Bound states of a waveguide dead end with one lead

← A · ·
· B C D

The lettered columns are 3, 3 and 5 wide, and the rows, from the top, 4 and 3 high. The arrow continues its row or column to infinity. With hard walls, bound the eigenvalues λₙ of −∇² below the continuum.

Bounds are rounded outwards (lower ones down, upper ones up).

The lead is 4 wide, so the continuum's edge is π²/16 = 0.6168503. Cutting off the lead and separating these pieces, with Neumann conditions on all sides that aren't entirely wall, can only lower any level that lies below the edge:

piece | size | hard on | levels/π²
AB | 3×7 | bottom, top | 0 + (1/7)² = 1/49; too high: 0 + (2/7)² = 4/49
CD | 8×3 | right, bottom, top | too high: (1/16)² + (1/3)² = 265/2304

With one value below 1/16, at most one level lies there. Hard walls around BCD give 130/1089, too high to show binding.

Hersch's method gives each shared border its own number p, and adds p∫ψ² over that border to the energy on one side and −p∫ψ² on the other, which changes nothing in total. Each rectangle then separates into intervals with these Robin coefficients at their ends (∞ at walls, 0 at leads), and the lettered part's energy is at least the lowest rectangle's level. The table gives each interval's two coefficients and its ground state, with rounded constants and coordinates measured within the rectangle, and adds up the exact levels, each rounded down.

cell | x ends: ground state | y ends: ground state | level ≥
A | (0, ∞): cos(πx/6) | (0.36, ∞): sin(0.540(4−y)) | 0.274 + 0.291 = 0.565
B | (∞, 0.72): sin(0.773x) | (∞, −0.36): sinh(0.165y) | 0.598 − 0.028 = 0.570
C | (−0.72, 0.72): exp(−0.72x) | (∞, ∞): sin(πy/3) | −0.519 + 1.096 = 0.577
D | (−0.72, ∞): sinh(0.719(5−x)) | (∞, ∞): sin(πy/3) | −0.517 + 1.096 = 0.579

The lowest is 0.565, which is below the edge and decides nothing.

Cut each lead off. A hard wall at the cut raises the levels. A Robin wall with the coefficient κ = √(t − ε), where t is that lead's threshold, can only lower any level that lies below the energy ε. With ε at the edge, finite elements (Lehmann–Goerisch from below, Ritz from above) bracket the count:

lead kept, in widths | Robin levels ≥ | hard levels ≤ | count | time
0 | 0.6805 | 1.032 | 0 | 0.2 s
1/2 | 0.6554 | 0.8283 | 0 | 0.1 s
3/2 | 0.6327 | 0.6908 | 0 | 0.2 s

So no level lies below the edge.